Exactly solvable pieces for the spin-1 Heisenberg model on the frustrated bilayer Lieb lattice, J = (2/3, 1, 1, 1/2)

Spins 1 sit on the infinite frustrated bilayer Lieb lattice. Its 2D cell has six sites (A1, A2, B1 to B4), and B1(0,−1) is B1 shifted by (0,−1) cells. Each cell's 19 bonds form four symmetry classes:
class 1, J₁ = 2/3: A1–B1, A1–B1(0,−1), A1–B4, A1–B4(−1,0), A2–B2, A2–B2(0,−1), A2–B3, A2–B3(−1,0) (in a layer, making separate nets)
class 2, J₂ = 1: A1–A2 (rungs, making dimers)
class 3, J₃ = 1: B1–B2, B3–B4 (rungs, making dimers)
class 4, J₄ = 1/2: A1–B2, A1–B2(0,−1), A1–B3, A1–B3(−1,0), A2–B1, A2–B1(0,−1), A2–B4, A2–B4(−1,0) (diagonals between the layers, making separate nets)
H = Σ J Sᵢ·Sⱼ counts each bond once, with ħ = 1. Bound the ground-state energy per site, e.

Decimal bounds are rounded outwards (lower ones down, upper ones up). Gaps and percentages come from the printed numbers.

Let cₖ be the mean of ⟨S·S⟩ over class k. The classes have 4/3, 1/6, 1/3 and 4/3 bonds per site, so e = (8/9)c₁ + (1/6)c₂ + (1/3)c₃ + (2/3)c₄. An operator inequality on a small piece, averaged over its symmetry copies, constrains c₁, c₂, c₃ and c₄ in any state. Minimizing e under such constraints gives a lower bound. A piece's sites are numbered as listed, and a sum of spins shares its letter with its quantum number.

Single bonds allow −2 ≤ c₁, c₂, c₃, c₄ ≤ 1, so e ≥ −37/9, with the optimum c = (−2, −2, −2, −2).

Stars.
(a) On the four-arm star {A1, A2, B2, B3, B2(0,−1)}, K = S₂+S₃+S₄+S₅ and T = S₁+K give S₁·K = (1/2)T(T+1) − (1/2)K(K+1) − 1, with minimum −5 at (K, T) = (4, 3) (next −4 at (3, 2), then −3 at (2, 1)). Its bonds 1–2 (class 2) and 1–3, 1–4, 1–5 (class 4) give c₂ + 3c₄ ≥ −5, which the last optimum's −8 violates.
(b) The four-arm star {B1, A1, A2, B2, A1(0,1)} has the levels of (a). Its bonds 1–2, 1–5 (class 1), 1–4 (class 3) and 1–3 (class 4) give 2c₁ + c₃ + c₄ ≥ −5, which the last optimum's −8 violates.
(c) On the five-arm star {A1, A2, B1, B4, B1(0,−1), B4(−1,0)}, K = S₂+…+S₆ and T = S₁+K give S₁·K = (1/2)T(T+1) − (1/2)K(K+1) − 1, with minimum −6 at (K, T) = (5, 4) (next −5 at (4, 3), then −4 at (3, 2)). Its bonds 1–3, 1–4, 1–5, 1–6 (class 1) and 1–2 (class 2) give 4c₁ + c₂ ≥ −6, which the last optimum's −10 violates.
By (a), (b) and (c), e = (1/9)(c₂ + 3c₄) + (1/3)(2c₁ + c₃ + c₄) + (1/18)(4c₁ + c₂) ≥ −5/9 − 5/3 − 1/3 = −23/9, now at c = (−1, −2, −2, −1).

Simplices.
(d) On the tetrahedron {A1, A2, B1, B2}, T = S₁+S₂+S₃+S₄ gives S₁·S₂ + S₁·S₃ + S₁·S₄ + S₂·S₃ + S₂·S₄ + S₃·S₄ = (1/2)T(T+1) − 4, with minimum −4 at T = 0 (next −3 at 1, then −1 at 2). Its bonds 1–3, 2–4 (class 1), 1–2 (class 2), 3–4 (class 3) and 1–4, 2–3 (class 4) give 2c₁ + c₂ + c₃ + 2c₄ ≥ −4, which the last optimum's −8 violates.
The new optimum also rests on a piece of an earlier kind.
(e) The four-arm star {A1, B1, B4, B1(0,−1), B4(−1,0)} has the levels of (a). Its four bonds of class 1 give 4c₁ ≥ −5, which the last optimum's −4 satisfies.
By c₂ ≤ 1, (e) and (d), e = (1/6)(−c₂) + (1/18)(4c₁) + (1/3)(2c₁ + c₂ + c₃ + 2c₄) ≥ −1/6 − 5/18 − 4/3 = −16/9, now at c = (−5/4, 1, −1, −3/4).

Complete multipartite pieces gain nothing, as c = (−5/4, 1, −1, −3/4) still satisfies all 3 inequalities kept for these pieces, which aren't listed here.

Pieces with weighted inner bonds.
(f) On the 6-site piece {A1, A2, B1, B2, B3, B4}, K = S₁+S₂, L = S₃+S₄, M = S₅+S₆, N = L+M and T = K+N give 3K·N + 3S₅·S₆ + 3S₃·S₄ + 4S₁·S₂ = (3/2)T(T+1) − (3/2)N(N+1) + (3/2)M(M+1) + (3/2)L(L+1) + (1/2)K(K+1) − 20, with minimum −20 at (K, L, M, N, T) = (0, 0, 0, 0, 0), (2, 1, 1, 2, 0), (2, 1, 2, 3, 1) and (2, 2, 2, 4, 2) (next −19 at (1, 0, 1, 1, 0) and (1, 1, 1, 2, 1)), up to swapping like groups of sites. Its four class-1, one class-2, two class-3 and four class-4 bonds, counted with their weights, give 12c₁ + 4c₂ + 6c₃ + 12c₄ ≥ −20, which the last optimum's −26 violates.
(g) On the four-triangle windmill {A1, B1, B2, B3, B4, B1(0,−1), B2(0,−1), B3(−1,0), B4(−1,0)}, K = S₂+S₃, L = S₄+S₅, M = S₆+S₇, N = S₈+S₉, P = K+L+M+N and T = S₁+P give 2S₁·P + S₈·S₉ + S₆·S₇ + S₄·S₅ + S₂·S₃ = T(T+1) − P(P+1) + (1/2)N(N+1) + (1/2)M(M+1) + (1/2)L(L+1) + (1/2)K(K+1) − 10, with minimum −14 at (K, L, M, N, P, T) = (1, 1, 1, 1, 4, 3), (1, 1, 1, 2, 5, 4), (1, 1, 2, 2, 6, 5), (1, 2, 2, 2, 7, 6) and (2, 2, 2, 2, 8, 7) (next −13), up to swapping like groups of sites. Its four class-1, four class-3 and four class-4 bonds, counted with their weights, give 8c₁ + 4c₃ + 8c₄ ≥ −14, which the last optimum's −20 violates.
By (e), (f) and (g), e = (1/18)(4c₁) + (1/24)(12c₁ + 4c₂ + 6c₃ + 12c₄) + (1/48)(8c₁ + 4c₃ + 8c₄) ≥ −5/18 − 5/6 − 7/24 = −101/72, now at c = (−5/4, 1/4, −3/4, −1/8).

Trial states give upper bounds.
Put B1, B2, B3 and B4 down and A1 and A2 up in every cell. Then 8 of 8, 0 of 1, 0 of 2 and 8 of 8 bonds are antiparallel, so c = (−1, 1, 1, −1) and e ≤ −19/18 < −1.0555.
On each antiparallel bond, with i up and j down, now apply exp(−2iθ SˣᵢSʸⱼ), and write s = sin θ, u = cos θ. These gates commute, and a partner of spin S shortens a site's mean spin by u^(2S). Summing 2S over a site's partners gives m = 16 (A1, A2) and 8 (B1, B2, B3, B4). With g = uᵐ⁻¹, a gated bond's ⟨S·S⟩ is multiplied by gᵢgⱼ + s(gᵢ + gⱼ), and any other's by u^(2S) for each partner that its ends don't share:
  c₁ = −u²² − su⁷ − su¹⁵
  c₂ = 1
  c₃ = 1
  c₄ = −u²² − su⁷ − su¹⁵
At s = 0.09, c ≈ (−1.0866, 1, 1, −1.0866) and e ≤ −1.1902.
Or isolate the bonds {A1, A2}, {B1, B2} and {B3, B4}, repeated in every cell. Rotation-averaged ground states make all other bonds vanish. So e ≤ (−3 × 2)/6 = −1.

Each row keeps the pieces above it, except in the last column. Gaps run from the exact fractions above to the −1.1902 of the gated state, relative to its magnitude.
pieces added | inequalities kept for these pieces (the strongest for each left side) | e ≥ | gap | e ≥ from these and single bonds
single bonds | 8 | −4.1112 | 245% | −4.1112
stars | 27 | −2.5556 | 115% | −2.5556
simplices | 3 | −1.7778 | 49% | −1.9445
complete multipartite pieces | 3 | −1.7778 | 49% | −2.7084
pieces with weighted inner bonds | 298 | −1.4028 | 18% | −1.4223
The last column also rests on:
  c₂ + c₃ + 2c₄ ≥ −6, from equal weights on the square {A1, B1, A2, B2} (opposite corners first)
  2c₁ + c₂ + c₃ ≥ −6, from equal weights on the square {A1, B2, A2, B1} (opposite corners first)
  8c₁ + 8c₄ ≥ −18, from equal weights on the complete bipartite graph of 2 + 8 sites {A1, A2, B1, B2, B3, B4, B1(0,−1), B2(0,−1), B3(−1,0), B4(−1,0)}
  6c₁ + 3c₃ + 2c₄ ≥ −10, from weights 3 (1–2, 1–3, 1–4) and 1 (2–3, 2–4) on the braced square {B1, B2, A1, A1(0,1)}
  20c₁ + 5c₂ + 4c₄ ≥ −26, from weights 5 (1–2, 1–3, 1–4, 1–5, 1–6) and 1 (2–3, 2–4, 2–5, 2–6) on the 6-site piece {A1, A2, B1, B4, B1(0,−1), B4(−1,0)}
  for simplices, e = (2/9)c₁ + (1/6)(−c₂) + (1/3)(2c₁ + c₂ + c₃ + 2c₄) ≥ −4/9 − 1/6 − 4/3 = −35/18
  for complete multipartite pieces, e = (1/6)c₃ + (1/36)(c₂ + c₃ + 2c₄) + (5/36)(2c₁ + c₂ + c₃) + (11/144)(8c₁ + 8c₄) ≥ −1/3 − 1/6 − 5/6 − 11/8 = −65/24
  for pieces with weighted inner bonds, e = (1/90)(6c₁ + 3c₃ + 2c₄) + (1/90)(20c₁ + 5c₂ + 4c₄) + (1/36)(12c₁ + 4c₂ + 6c₃ + 12c₄) + (1/30)(8c₁ + 4c₃ + 8c₄) ≥ −1/9 − 13/45 − 5/9 − 7/15 = −64/45
Of the inequalities kept in all rows together, 319 aren't printed above, as no bound in the table needs them.

So −1.4028 ≤ e ≤ −1.1902. The gated state leaves slack 0.6536 in (e), 3.9216 in (f) and 0.6144 in (g). Multiplied by 1/18, 1/24 and 1/48, that is 17%, 77% and 6% of the gap of 0.2126. With e ≤ −1.1902, single bonds and the lettered inequalities force −1.250 ≤ c₁ ≤ −0.293; c₄ ≥ −1.814.

Varying J₃ alone also uses:
  6c₁ + 3c₃ + 2c₄ ≥ −10, as above
  6c₁ + c₂ + 4c₃ + 6c₄ ≥ −11, from weights 4 (1–2), 2 (1–3, 1–4, 1–5, 2–3, 2–4, 2–5) and 1 (4–5) on the 5-site piece {B1, B2, A1(0,1), A1, A2}
  6c₁ + c₂ + 5c₃ + 6c₄ ≥ −12, from weights 5 (1–2), 2 (1–3, 1–4, 1–5, 2–3, 2–4, 2–5) and 1 (4–5) on the 5-site piece {B1, B2, A1(0,1), A1, A2}
  8c₁ + 5c₂ + c₃ + 8c₄ ≥ −14, from weights 5 (1–2), 2 (1–3, 1–4, 1–5, 1–6, 2–3, 2–4, 2–5, 2–6) and 1 (5–6) on the 6-site piece {A1, A2, B3, B1(0,−1), B1, B2}
  16c₁ + 4c₂ + 4c₄ ≥ −21, from weights 4 (1–2, 1–3, 1–4, 1–5, 1–6) and 1 (2–3, 2–4, 2–5, 2–6) on the 6-site piece {A1, A2, B1, B4, B1(0,−1), B4(−1,0)}
  12c₁ + 6c₂ + 4c₃ + 12c₄ ≥ −20, from weights 4 (1–2) and 3 (1–3, 1–4, 1–5, 1–6, 2–3, 2–4, 2–5, 2–6, 3–4, 5–6) on the 6-site piece {B1, B2, A1, A2, A1(0,1), A2(0,1)}
The bound is then a broken line:
J₃ | optimal c | e ≥
0 to 13/18 | (−6/5, 3/5, 1, −21/20) | −5/3 + (1/3)J₃
13/18 to 43/54 | (−19/16, 3/8, 5/8, −7/8) | −227/144 + (5/24)J₃
43/54 to 8/9 | (−29/24, 1/4, 1/4, −2/3) | −319/216 + (1/12)J₃
8/9 to 1 | (−5/4, 1/4, 0, −1/2) | −101/72
1 to 25/18 | (−5/4, 1/4, −3/4, −1/8) | −83/72 − (1/4)J₃
25/18 to 13/9 | (−7/6, 0, −1, 0) | −28/27 − (1/3)J₃
13/9 to 2 | (−1, −2, −2, 1) | −5/9 − (2/3)J₃